Bounding an observable with 2-RDM conditions: 9 electrons in 7 orbitals of Mn(NH₃)(CN)₃⁺ with its Mn–N2 bond stretched to 2.95 Å

Mn(NH₃)(CN)₃⁺, tetrahedral at the metal, with its Mn–N2 bond stretched from 2.12 to 2.95 Å. Bond lengths in Å: N2–H4, N2–H5 1.02. We keep 9 electrons in 7 atom-centred combinations of ROHF/6-31G orbitals of the doublet, and freeze the other 64. They are 1 = d(Mn), 2 = sp(N2→H4), 3 = s(H4), 4 = sp(N2→H5), 5 = s(H5), 6 = sp(N2), 7 = d′(Mn).

H = Σ h_pq E_pq + ½ Σ (pq|rs)(E_pq E_rs − δ_qr E_ps), where E_pq = a_p†a_q + b_p†b_q, and a and b annihilate up and down electrons. Our bounds are for this finite model, defined by these rounded integrals, with h_pq = h_qp, (pq|rs) = (qp|rs) = (rs|pq) and all others zero. Repulsion integrals under 4 were replaced by their mean field. All energies are in millihartree.
h11 = −3828, h22 = −4295, h33 = −2967, h44 = −4295, h55 = −2966, h66 = −3974, h77 = −3781, h12 = −2, h14 = 1, h16 = −1, h23 = −397, h24 = −139, h25 = −109, h26 = −113, h27 = −1, h34 = −110, h35 = −48, h36 = −90, h37 = −1, h45 = −397, h46 = −111, h47 = −3, h56 = −89, h57 = −1, h67 = −1
(11|11) = 905, (11|22) = 175, (11|33) = 150, (11|44) = 175, (11|55) = 149, (11|66) = 225, (11|77) = 819, (22|22) = 918, (22|33) = 519, (22|44) = 741, (22|55) = 400, (22|66) = 605, (22|77) = 173, (33|33) = 808, (33|44) = 400, (33|55) = 280, (33|66) = 357, (33|77) = 148, (44|44) = 918, (44|55) = 519, (44|66) = 605, (44|77) = 173, (55|55) = 808, (55|66) = 357, (55|77) = 148, (66|66) = 644, (66|77) = 222, (77|77) = 895
(17|17) = 40, (23|23) = 16, (24|24) = 73, (25|25) = 6, (26|26) = 53, (34|34) = 6, (36|36) = 8, (45|45) = 16, (46|46) = 53, (56|56) = 8
(11|24) = −5, (11|36) = 6, (11|56) = 6, (22|24) = 30, (22|25) = 25, (22|26) = 34, (22|34) = 11, (22|35) = −6, (22|45) = −25, (22|46) = −15, (22|56) = 16, (33|23) = 34, (33|24) = 23, (33|25) = 15, (33|26) = 19, (33|34) = −13, (33|35) = −10, (33|36) = −31, (33|45) = −4, (33|46) = −17, (33|56) = 4, (44|23) = −25, (44|24) = 30, (44|25) = 11, (44|26) = −15, (44|34) = 25, (44|35) = −6, (44|36) = 16, (44|46) = 33, (55|23) = −4, (55|24) = 23, (55|25) = −13, (55|26) = −17, (55|34) = 15, (55|35) = −10, (55|36) = 4, (55|45) = 34, (55|46) = 18, (55|56) = −32, (66|23) = −15, (66|24) = −21, (66|25) = 16, (66|26) = 30, (66|34) = 16, (66|36) = 21, (66|45) = −15, (66|46) = 29, (66|56) = 21, (77|24) = −5, (77|36) = 6, (77|56) = 6
(23|24) = 6, (23|26) = 4, (23|36) = −4, (23|46) = −6, (24|25) = −5, (24|26) = −5, (24|34) = −5, (24|36) = −7, (24|45) = 6, (24|46) = −5, (24|56) = −7, (25|26) = 6, (25|46) = −5, (26|34) = −5, (26|45) = −6, (26|46) = −4, (26|56) = 6, (34|46) = 6, (36|46) = 6, (45|46) = 4, (45|56) = −4

We want two-sided bounds on A = E53, the bond order between s(H4) and s(H5), in the lowest doublet. Which conditions matter for it? The variational 2-RDM (two-electron reduced density matrix) lower bound, or bootstrap, is a semidefinite program. Its unknowns are the one- and two-body moments (expectation values), and it minimizes ⟨H⟩ under conditions that the true state meets. The moments that it finds, the minimizer, need not be those of any state. They can be taken real, and averaged over spin rotations. For an open shell, averaging over rotations makes the program smaller but the bound weaker. We start with the sum rules ⟨N⟩ = 9, ⟨E_pq N⟩ = 9⟨E_pq⟩ and ⟨S²⟩ = ¾, and with ⟨O†O⟩ ≥ 0 for every O that removes two electrons (the P condition), adds two (Q) or moves one (G). To bound A, we minimize ⟨A⟩ or ⟨−A⟩ instead, with the ceiling ⟨H⟩ ≤ −22450.54, which is just above the energy of the trial state. At each step we try further conditions, going on to larger ones, up to a limit, if none gains much. We shortlist them by their results, and from that list keep the cheapest that narrows the range at least nine tenths as much as the best. Tables also give the gain in the energy bound.

For orbital 1, say, α1 = a1†a1, β1 = b1†b1, α1′ = 1 − α1, n1 = E11, q1 = n1 − 1, S1 is its spin, and s1 projects on single occupation. A configuration lists the number of electrons in each orbital. We compare with a trial state, here the lowest doublet eigenvector, at −22450.549. Its main configurations, with their weights rounded down, are 2111121 29.6%, 2201121 20.1%, 2112021 20.1%, 2202021 11.4%, 2110221 4.8%, 2021121 4.8%. Numbers are computed in floating point unless they are called proved. Proved bounds are rounded outwards. Unproved energies and gains can be off by 1 in their last digit, as we round them so that they add up. Working uses the printed numbers, an expectation value given without working uses the unrounded moments, and a 0 may be a small number rounded.

The trial state has ⟨A⟩ = 0.0041. Adding λA to H, made Hermitian, would change its energy by λ⟨A⟩ − ½χλ² to second order, with χ = 0.447 per hartree. So actual states with a small extra energy g can shift ⟨A⟩ by about √(2χg). P, Q and G bound the energy by −22452.188, which is g = 1.648 below the ceiling, and that suggests a range of ±0.0384. Diagonalizing H + λA for all λ shows that actual doublet states within that g shift it by −0.0384 and +0.0384 at most.

Step 1. The range is −0.0354 to 0.0418, a width of 0.0772. We always look at the end that is further from the trial state's value. Here that is the lower end, the minimizer of ⟨A⟩. We show a few of the moments, rounded, in units of 10⁻⁴. We mostly pick ones that differ a lot from the trial state's, or that A or a test below depends on.
moment | meaning | trial state | minimizer
S2·S7 | spin correlation of sp(N2→H4) and d′(Mn) | 0 | 52
S3·S7 | spin correlation of s(H4) and d′(Mn) | 0 | −64
S4·S7 | spin correlation of sp(N2→H5) and d′(Mn) | 0 | −56
S5·S7 | spin correlation of s(H5) and d′(Mn) | 0 | 72
E36 | an electron from sp(N2) to s(H4) | 58 | 98
E42 | an electron from sp(N2→H4) to sp(N2→H5) | −18 | 363
E53 | an electron from s(H4) to s(H5) | 41 | −354
Against the trial state, the minimizer changes the terms of H that move no electrons by −0.69. Among the others, it saves most on moving an electron from sp(N2→H4) to sp(N2→H5) (−8.70).

In the first two steps we search separately for broken equations ⟨[H, E_pq]⟩ = 0, and may reserve a numbered test for one of them, even if other kinds of test promise more. To find the other numbered tests, we scan thousands of simple inequalities at the minimizer, and pick a few that it breaks, favouring short ones with a large estimated gain.

(1) An eigenstate's energy doesn't change to first order when sp(N2→H4) is rotated into s(H5), so ⟨[H, E52]⟩ = 0. We write out the commutator's largest terms, with the moments as plain numbers, and add the others last.
⟨[H, E52]⟩ = ⟨109 E54 − 70 E32 + 19 − 422 E42 + 418 E53 − 54 q2 + 54 q5 + …⟩ = 109(0.9449) − 70(0.9447) + 19 − 422(0.0363) + 418(−0.0354) − 54(0.2592) + 54(−0.2573) + (−38.23) ≈ −40.37, which is impossible.

Erdahl's T1 condition is ⟨O†O + OO†⟩ ≥ 0 for any sum O of products of three annihilators. The three-body terms cancel. T2 is like T1, but for products of a creator followed by two annihilators. Braces limit O to some orbitals. Three sets in braces give the orbitals for each of O's three factors. Doublet or quartet limits O to that spin. A triangle inequality says that the probabilities of an occupation pattern on three spin orbitals and of its opposite have a nonnegative sum. The Brillouin conditions are ⟨[H, E_pq]⟩ = 0, which holds in any eigenstate.
A condition's cost is its number of Lagrange multipliers: one for an equation or inequality, and r(r + 1)/2 for each spin block with r rows, which makes 3724 for P, Q and G.
To search for good orbitals for a type of condition, we estimate the gains of many choices for the end that we look at, solve with up to three of the most promising, and list the best for that end. Other candidates may just take the orbitals of a numbered test. In all we solve with 15 conditions, and list 7.
condition | cost | energy gain | least ⟨A⟩ | greatest ⟨A⟩ | width
(1) alone | 1 | 0.000 | −0.0118 | 0.0186 | 0.0304
Brillouin conditions | 21 | 0.000 | −0.0029 | 0.0103 | 0.0132
T1 on {2,3,4} | 37 | 0.094 | −0.0344 | 0.0409 | 0.0753
quartet T2 on {2,3,4,5} | 300 | 1.059 | −0.0197 | 0.0265 | 0.0462
T2 on {3,4,5}†{2,4}{3,5} | 378 | 0.539 | −0.0286 | 0.0365 | 0.0651
T2 on {2,4,5} | 423 | 0.236 | −0.0325 | 0.0391 | 0.0716
all triangle inequalities | 728 | 0.000 | −0.0354 | 0.0418 | 0.0772
The Brillouin conditions close 0% of the energy gap, but 83% of the range. We keep the Brillouin conditions.

Step 2. We look at the lower end, the minimizer of ⟨A⟩.
moment | meaning | trial state | minimizer
q2q4 | excess electrons in sp(N2→H4) times excess electrons in sp(N2→H5) | 397 | 332
S2·S7 | spin correlation of sp(N2→H4) and d′(Mn) | 0 | 71
S4·S7 | spin correlation of sp(N2→H5) and d′(Mn) | 0 | −79
E42 | an electron from sp(N2→H4) to sp(N2→H5) | −18 | 40
E53 | an electron from s(H4) to s(H5) | 41 | −29

(2) This tests the amplitude for moving an electron from s(H4) to sp(N2→H5) with the T2 operators u = a7†a2a3 and v = b7†a2b4, writing (u,v) for ⟨u†v + vu†⟩.
(u,u) = ⟨α2α3α7′ + α2′α3′α7⟩ = ⟨¼ + ¼ q2q3 − ¼ q2q7 − ¼ q3q7 + ⅓ S2·S3 − ⅓ S2·S7 − ⅓ S3·S7⟩ = 2500 + ¼(−4506) − ¼(12) − ¼(−5) + ⅓(−4107) − ⅓(71) − ⅓(−36) ≈ −8.9, which is already impossible
(v,v) = ⟨α2β4β7′ + α2′β4′β7⟩ = ⟨¼ + ¼ q2q4 − ¼ q2q7 − ¼ q4q7 − ⅓ S2·S4 + ⅓ S2·S7 − ⅓ S4·S7⟩ = 2500 + ¼(332) − ¼(12) − ¼(12) − ⅓(122) + ⅓(71) − ⅓(−79) ≈ 2586
(u,v) = ⟨a7†b4†b7a3⟩ = ⟨⅙ E43 + ⅙ E43q7 + ⅓ E73E47⟩ = ⅙(49) + ⅙(3) + ⅓(347) ≈ 124
For O = 20u − v, (O,O) = 400(−8.9) + 2586 − 40(124) = −5934, which is impossible. The trial state gives 4396.

(3) An odd number of electrons in sp(N2→H4), s(H4), sp(N2→H5) and s(H5) leaves a net spin. With Y = q2 + q3 + q4 + q5 − 1 and T = S2 + S3 + S4 + S5, Y + 2Tz is odd, so its square is at least 1, and averaging over rotations gives 3Y² + 4T² ≥ 3.
⟨Y²⟩ = ⟨5 − 2 q2 − 2 q3 − 2 q4 − 2 q5 − s2 − s3 − s4 − s5 + 2 q2q3 + 2 q2q4 + 2 q2q5 + 2 q3q4 + 2 q3q5 + 2 q4q5⟩ = 9969
⟨T²⟩ = ⟨¾ s2 + ¾ s3 + ¾ s4 + ¾ s5 + 2 S2·S3 + 2 S2·S4 + 2 S2·S5 + 2 S3·S4 + 2 S3·S5 + 2 S4·S5⟩ = 8
⟨3Y² + 4T² − 3⟩ = 3(9969) + 4(8) − 30000 = −61, which is impossible. The trial state gives 2.

T2′ extends T2 by letting each of its two squares add its own single annihilators, on any of the same orbitals, to O. The stability condition is ⟨[O†, [H, O]]⟩ ≥ 0 for every combination O of the E_pq, which keeps N and S and so can't lower the energy.
We solve with 15 conditions, and list 7.
condition | cost | energy gain | least ⟨A⟩ | greatest ⟨A⟩ | width
(3) alone | 1 | 0.000 | −0.0028 | 0.0103 | 0.0131
T2 on {7}†{2}{3,4} | 13 | 0.000 | −0.0029 | 0.0103 | 0.0132
quartet T2 on {2,3,5} | 45 | 0.167 | −0.0026 | 0.0101 | 0.0127
T1 on {2,3,4,5} | 220 | 0.828 | −0.0001 | 0.0080 | 0.0081
T2′ on {2,3,5} | 606 | 0.334 | −0.0018 | 0.0099 | 0.0117
T2 on {2,3,4,5}†{2,3}{2,3,4} | 606 | 0.630 | −0.0008 | 0.0094 | 0.0102
stability condition | 1225 | 0.000 | −0.0029 | 0.0103 | 0.0132
We keep T1 on {2,3,4,5}.

Step 3. We look at the lower end, the minimizer of ⟨A⟩.
moment | meaning | trial state | minimizer
S2·S7 | spin correlation of sp(N2→H4) and d′(Mn) | 0 | 61
S4·S7 | spin correlation of sp(N2→H5) and d′(Mn) | 0 | −89
E42 | an electron from sp(N2→H4) to sp(N2→H5) | −18 | 18
E53 | an electron from s(H4) to s(H5) | 41 | −1
E54q7 | an electron from sp(N2→H5) to s(H5), times excess electrons in d′(Mn) | 0 | 14

(4) This tests the amplitude for moving two electrons from sp(N2→H4) and s(H4) to s(H5) and d′(Mn) with the T1 operators u = a2a3b7, v = a4a7b7 and w = a5a7b7.
(u,u) = ⟨α2α3β7 + α2′α3′β7′⟩ = ⟨¼ + ¼ q2q3 + ¼ q2q7 + ¼ q3q7 + ⅓ S2·S3 − ⅓ S2·S7 − ⅓ S3·S7⟩ = 2500 + ¼(−4513) + ¼(5) + ¼(−3) + ⅓(−4097) − ⅓(61) − ⅓(−21) = −6.75, which is already impossible
(v,v) = ⟨α4α7β7 + α4′α7′β7′⟩ = ⟨½ − ½ s7 + ½ q4q7⟩ = 5000 − ½(9993) + ½(4) = 5.5
(w,w) = ⟨α5α7β7 + α5′α7′β7′⟩ = ⟨½ − ½ s7 + ½ q5q7⟩ = 5000 − ½(9993) + ½(−3) = 2
(u,v) = ⟨a4†a7†a3a2⟩ = ⟨⅙ E42E73 − ⅙ E72E43⟩ = ⅙(10) − ⅙(−13) ≈ 3.8
(u,w) = ⟨a5†a7†a3a2⟩ = ⟨⅙ E52E73 − ⅙ E72E53⟩ = ⅙(−20) − ⅙(13) = −5.5
(v,w) = ⟨−a5†a4 + a5†a4α7 + a5†a4β7⟩ = ⟨½ E54q7⟩ = ½(14) = 7
For O = 2u − v + w, (O,O) = 4(−6.75) + 5.5 + 2 − 4(3.8) + 4(−5.5) − 2(7) ≈ −71, which is impossible. The trial state gives 18.3.

We can ask that a few orbitals have a positive reduced density matrix, with only the electron numbers and spins that the other orbitals can complete. Its higher moments are new unknowns, shared with any other condition on those orbitals.
We solve with 11 conditions, and list 6.
condition | cost | energy gain | least ⟨A⟩ | greatest ⟨A⟩ | width
(4) alone | 1 | 0.000 | −0.0001 | 0.0080 | 0.0081
(4) with any coefficients | 6 | 0.005 | −0.0001 | 0.0079 | 0.0080
doublet T1 on {7}{2,3,4,5}{3,4,5,7} | 190 | 0.017 | 0.0000 | 0.0079 | 0.0079
density matrices of {2,3,4}, {2,3,5}, {2,4,5} and {3,4,5} | 416 | 0.352 | 0.0014 | 0.0071 | 0.0057
density matrix of {2,3,4,5} | 847 | 0.564 | 0.0020 | 0.0057 | 0.0037
T2′ on {2,3,4}†{2,5}{3,4,5} | 981 | 0.190 | 0.0007 | 0.0071 | 0.0064
We keep the density matrix of {2,3,4,5}.

Step 4. We look at the lower end, the minimizer of ⟨A⟩. The unit is now 10⁻⁵.
moment | meaning | trial state | minimizer
S2·S7 | spin correlation of sp(N2→H4) and d′(Mn) | 0 | 255
S5·S7 | spin correlation of s(H5) and d′(Mn) | 1 | −128
E42 | an electron from sp(N2→H4) to sp(N2→H5) | −184 | 60
E43 | an electron from s(H4) to sp(N2→H5) | 441 | 520
E53 | an electron from s(H4) to s(H5) | 411 | 198

(5) Let T = S1 + S7, the spin of d(Mn) and d′(Mn), and R = S − T. They must couple to spin ½, so T·S = ½(S² + T² − R²) is 0 if T² = 0, and otherwise has these ranges: T² = ¾, −¼ to ¾; T² = 2, −½ to 1. So T² − T·S ≥ 0.
⟨T·R⟩ = ⟨S1·S2 + S1·S3 + S1·S4 + S1·S5 + S1·S6 + S2·S7 + S3·S7 + S4·S7 + S5·S7 + S6·S7⟩ = 0 + 0 + 0 + 0 + 0 + 255 + (−23) + (−66) + (−128) + (−15) = 23
With T·S = T² + T·R, ⟨T² − T·S⟩ = ⟨−T·R⟩ = −23, which is impossible. The trial state gives 0.2.

(6) While d′(Mn) holds one electron, the other orbitals have spin 0 or 1, to make ½ in all. Then S7·S = ½(S² + S7² − (S − S7)²) is ¾ or −¼. So S7·S ≤ ¾ s7.
⟨S7·S⟩ = ⟨¾ s7 + S1·S7 + S2·S7 + S3·S7 + S4·S7 + S5·S7 + S6·S7⟩ = ¾(99886) + 0 + 255 + (−23) + (−66) + (−128) + (−15) = 74937.5
⟨¾ s7 − S7·S⟩ = ¾(99886) − 74937.5 = −23, which is impossible. The trial state gives 0.

We solve with 13 conditions, and list 8.
condition | cost | energy gain | least ⟨A⟩ | greatest ⟨A⟩ | width
(6) alone | 1 | 0.001 | 0.0020 | 0.0057 | 0.0037
(6) for every choice of orbitals | 7 | 0.001 | 0.0020 | 0.0057 | 0.0037
(5) for every choice of orbitals | 21 | 0.001 | 0.0020 | 0.0057 | 0.0037
doublet T2 on {7}†{2,4,5}{3,4,5} | 105 | 0.000 | 0.0020 | 0.0057 | 0.0037
quartet T2 on {2,3,4,6} | 300 | 0.005 | 0.0021 | 0.0057 | 0.0036
density matrix of {2,3,5,6} | 847 | 0.151 | 0.0029 | 0.0052 | 0.0023
T1 on {2,3,4,5,6} | 875 | 0.154 | 0.0030 | 0.0052 | 0.0022
stability condition | 1225 | 0.000 | 0.0020 | 0.0057 | 0.0037
We keep the density matrix of {2,3,5,6}.

For comparison, we add whole conditions to P, Q and G in place of ours.
condition | cost | energy gap | width | width with the Brillouin conditions too
all of T1 | 6958 | 0.248 | 0.0304 | 0.0038
all of T2′ | 74781 | 0.003 | 0.0066 | 0.0008

For the member of the multiplet with Sz = S, which S₊ annihilates, instead of the average over rotations, P, Q and G alone would cost 10675 and leave an energy gap of 1.450.

For the conditions that we kept, the Lagrange multipliers write A and −A as constants plus terms with nonnegative expectation values (sum-of-squares certificates, too long to print). Rounding them and the trial state, checking in exact arithmetic and rounding the result outwards proves 0.0029 ≤ ⟨A⟩ ≤ 0.0053.